Is the CCSD density matrix that of any state? CSe at 2.4 Å, (10e, 8o)

The bond is stretched from 1.67 to 2.4 Å. H is the Coulomb Hamiltonian of 10 electrons in the 8 natural orbitals of a ¹A₁ CASSCF/cc-pVDZ solution, with 15 inner orbitals (8 a₁, 1 a₂, 3 b₁, 3 b₂) kept full. This finite model is defined by its integrals in double precision, and its lower bounds say nothing about the continuum.

Orbitals (C2v labels; main atomic weights):
1 (a₁): Se 4sσ
2 (a₁): C 2sσ
3 (a₁): σ; Se 4p 56%, C 2p 41%
4 (b₁), 5 (b₂): π; Se 4p 76%, C 2p 24%
6 (b₁), 7 (b₂): π*; C 2p 76%, Se 4p 24%
8 (a₁): σ*; C 2p 58%, Se 4p 37%

The determinant Φ with occupations |22222000⟩ lies at −2437.3758 hartree. E is H's lowest singlet eigenvalue, in millihartree (mEh) from there, and −E will be called the correlation energy. Which positivity conditions do the CCSD moments break, and does that take the CCSD energy below E?

Energy bounds are rounded outwards (lower ones down, upper ones up), and the Hartree–Fock, MP2, CCSD and CCSD(T) energies towards E. The bounds' gaps, and the percentages that follow, come from the printed numbers.

⟨H⟩ is linear in the one- and two-electron density matrices (the moments), so its minimum under conditions that every state obeys is a lower bound, here certified in interval arithmetic. The minimizing moments are called the optimum. With annihilators a, occupations n = a†a and their total N, ⟨B†B⟩ ≥ 0 for any linear combination B of monomials aa (D), a†a† (Q) or a†a (G). For aaa (T1) or a†aa (T2), the three-electron terms cancel in ⟨B†B + BB†⟩ ≥ 0. The moments are spin-invariant, and obey the sum rules ⟨X(N − 10)⟩ = ⟨XS_z⟩ = 0 for X = 1 or a†a.

Full CI (328 ¹A₁ functions) gives a state Ψ with the leading weights |22222000⟩ 0.724, |22211110⟩ 0.046, |22202200⟩ 0.038, |22220020⟩ 0.038, |22112101⟩ 0.024, |22121011⟩ 0.024. Ψ proves E ≤ −204.89 and is numerically exact, so a lower bound's gap to that is its own slack. MP2, CCSD (iterated from the CISD amplitudes) and CCSD(T) are floating-point values for the same H, on the restricted Hartree–Fock solution that Φ relaxes to. Its HOMO–LUMO gap is 0.34 hartree. In mEh from Φ, it lies at −32.23, MP2 at −117.66, CCSD at −177.02 and CCSD(T) at −210.16.

The CCSD moments are symmetrized matrix elements between its left (Λ) and right states. They obey the sum rules and give its energy, but since the two states differ, squares need not be positive. Like the optima, they are uncertified. In this selection, n with no arrow counts both spins, and S is an orbital's spin.
rounded mean of | Ψ | CCSD | DQG+T1+T2 | DQG
n₁ | 1.998 | 1.999 | 1.998 | 1.997
n₂ | 1.959 | 1.965 | 1.958 | 1.934
n₃ | 1.855 | 1.878 | 1.843 | 1.834
n₄, n₅ | 1.782 | 1.946 | 1.775 | 1.758
n₆, n₇ | 0.236 | 0.071 | 0.245 | 0.276
n₈ | 0.150 | 0.125 | 0.162 | 0.167
a†₆↑a†₆↓a₄↓a₄↑ | −0.181 | −0.108 | −0.181 | −0.205
a†₈↑a†₈↓a₃↓a₃↑ | −0.155 | −0.156 | −0.167 | −0.182
a†₆↑a†₆↓a₂↓a₂↑ | −0.075 | −0.083 | −0.075 | −0.090
S₄·S₆ | −0.055 | −0.016 | −0.055 | −0.046
S₃·S₈ | −0.037 | −0.036 | −0.033 | −0.042

An eigenvalue is the least value of a condition's mean square over B with coefficients of norm 1. For the CCSD moments:
condition | eigenvalue | its operator B
D | −0.0075 | 0.48 a₆↓a₃↑ + 0.48 a₆↑a₃↓ − 0.44 a₈↓a₆↑ − 0.44 a₈↑a₆↓ + 0.28 a₈↓a₄↑ + …
Q | −0.011 | 0.55 a†₄↑a†₈↓ + 0.55 a†₄↓a†₈↑ + 0.33 a†₃↑a†₆↓ + 0.33 a†₃↓a†₆↑ + 0.28 a†₃↑a†₄↓ + …
G | −0.037 | 0.44 a†₄↑a₆↑ + 0.44 a†₄↓a₆↓ − 0.44 a†₅↑a₇↑ − 0.44 a†₅↓a₇↓ − 0.27 a†₃↑a₈↑ + …
T1 | −0.016 | 0.42 a₈↑a₆↑a₄↓ − 0.42 a₈↑a₇↑a₅↓ − 0.42 a₈↑a₆↓a₄↑ + 0.42 a₈↑a₇↓a₅↑ + 0.36 a₆↓a₆↑a₃↑ + …
T2 | −0.046 | 0.32 a†₄↑a₆↑a₃↑ − 0.32 a†₅↑a₇↑a₃↑ + 0.27 a†₄↓a₆↓a₃↑ − 0.27 a†₅↓a₇↓a₃↑ + 0.25 n₃↑a₈↑ + …

CCSD violates D, for example on orbitals 6, 7 [π*]. For B = a₇↑a₆↑, B†B = n₆↑n₇↑ has the mean 0.024 in Ψ, but −0.004 in CCSD.

CCSD violates Q, for example on orbitals 3 [σ], 4 [π], 6 [π*] and 8 [σ*]. Take B₁ = a†₃↑a†₆↑ and B₂ = a†₄↑a†₈↑.
rounded mean of | Ψ | CCSD
B₁†B₁ = (1−n₃↑)(1−n₆↑) = 1 − n₃↑ − n₆↑ + n₃↑n₆↑ | 0.050 | 0.053
B₂†B₂ = (1−n₄↑)(1−n₈↑) = 1 − n₄↑ − n₈↑ + n₄↑n₈↑ | 0.087 | 0.020
B₁†B₂ = a₆↑a₃↑a†₄↑a†₈↑ = a†₄↑a†₈↑a₆↑a₃↑ | −0.053 | −0.042
In the last column the cross term's size exceeds the Cauchy–Schwarz limit √(0.053×0.020) = 0.033. For B = B₁ + B₂, ⟨B†B⟩ = 0.053 + 0.020 − 2×0.042 = −0.011, against 0.031 in Ψ.

CCSD violates G, for example on orbitals 3 [σ], 4 [π], 6 [π*] and 8 [σ*]. Take B₁ = a†₃↑a₈↑ and B₂ = a†₄↑a₆↑.
rounded mean of | Ψ | CCSD
B₁†B₁ = (1−n₃↑)n₈↑ = n₈↑ − n₃↑n₈↑ | 0.065 | 0.053
B₂†B₂ = (1−n₄↑)n₆↑ = n₆↑ − n₄↑n₆↑ | 0.101 | 0.023
B₁†B₂ = a†₈↑a₃↑a†₄↑a₆↑ = −a†₄↑a†₈↑a₆↑a₃↑ | 0.053 | 0.042
In the last column the cross term's size exceeds the Cauchy–Schwarz limit √(0.053×0.023) = 0.035. For B = B₁ − 2B₂, ⟨B†B⟩ = 0.053 + 4×0.023 − 4×0.042 = −0.023, against 0.257 in Ψ.

CCSD violates T1, for example on orbitals 3 [σ], 4 [π], 6, 7 [π*] and 8 [σ*]. Take B₁ = a₇↑a₆↑a₃↑ and B₂ = a₈↑a₇↑a₄↑ (braces are anticommutators).
rounded mean of | Ψ | CCSD
{B₁†, B₁} = n₃↑n₆↑n₇↑ + (1−n₃↑)(1−n₆↑)(1−n₇↑) = 1 − n₃↑ − n₆↑ − n₇↑ + n₃↑n₆↑ + n₃↑n₇↑ + n₆↑n₇↑ | 0.052 | 0.041
{B₂†, B₂} = n₄↑n₇↑n₈↑ + (1−n₄↑)(1−n₇↑)(1−n₈↑) | 0.079 | 0.027
{B₁†, B₂} = −[n₇↑ + (1−n₇↑)]a†₃↑a†₆↑a₈↑a₄↑ = −a†₃↑a†₆↑a₈↑a₄↑ | 0.053 | 0.042
In the last column the cross term's size exceeds the Cauchy–Schwarz limit √(0.041×0.027) = 0.033. For B = B₁ − B₂, ⟨B†B + BB†⟩ = 0.041 + 0.027 − 2×0.042 = −0.016, against 0.025 in Ψ.

CCSD violates T2, for example on orbitals 1 [Se 4sσ], 3 [σ], 4 [π], 6 [π*] and 8 [σ*]. Take B₁ = a†₁↓a₆↑a₃↑ and B₂ = a†₁↓a₈↑a₄↑.
rounded mean of | Ψ | CCSD
{B₁†, B₁} = (1−n₁↓)n₃↑n₆↑ + n₁↓(1−n₃↑)(1−n₆↑) = n₁↓ − n₁↓n₃↑ − n₁↓n₆↑ + n₃↑n₆↑ | 0.050 | 0.053
{B₂†, B₂} = (1−n₁↓)n₄↑n₈↑ + n₁↓(1−n₄↑)(1−n₈↑) | 0.088 | 0.020
{B₁†, B₂} = [(1−n₁↓) + n₁↓]a†₃↑a†₆↑a₈↑a₄↑ = a†₃↑a†₆↑a₈↑a₄↑ | −0.053 | −0.042
In the last column the cross term's size exceeds the Cauchy–Schwarz limit √(0.053×0.020) = 0.033. For B = B₁ + B₂, ⟨B†B + BB†⟩ = 0.053 + 0.020 − 2×0.042 = −0.011, against 0.032 in Ψ.

The lower bounds L are:
conditions | L | gap over −E | seconds
DQ | −1216.13 | 494% | 0.08
DQG | −225.14 | 9.9% | 0.1
DQG+T1 | −221.63 | 8.2% | 0.3
DQG+T1+T2 | −208.85 | 1.9% | 1.6
Each comes with an identity ⟨H⟩ − L = a sum of squares, which holds for any moments that obey the sum rules. Split by condition, the certificates found give, in mEh:
certificate | moments | D | Q | G | T1 | T2 | rounding | ⟨H⟩ − L
DQ | Ψ | 76.32 | 934.90 | – | – | – | 0.02 | 1011.24
DQ | CCSD | 68.60 | 970.51 | – | – | – | 0.00 | 1039.11
DQG | Ψ | 0.28 | 6.49 | 13.46 | – | – | 0.02 | 20.25
DQG | CCSD | 0.50 | 12.13 | 35.50 | – | – | −0.01 | 48.12
DQG+T1 | Ψ | 0.00 | 3.65 | 8.19 | 4.89 | – | 0.01 | 16.74
DQG+T1 | CCSD | 0.00 | 9.54 | 33.35 | 1.73 | – | −0.01 | 44.61
DQG+T1+T2 | Ψ | 0.00 | 0.48 | 0.11 | 0.00 | 3.36 | 0.01 | 3.96
DQG+T1+T2 | CCSD | 0.00 | 3.65 | 1.05 | 0.00 | 27.13 | 0.00 | 31.83

CCSD is at least 27.87 mEh above E (about 14% of −E), although no state has its moments. Only DQG+T1+T2 shows that CCSD(T) is below E, and puts it at least 1.31 mEh below (about 0.64% of −E). MP2 is at least 87.23 mEh above E (about 43% of −E).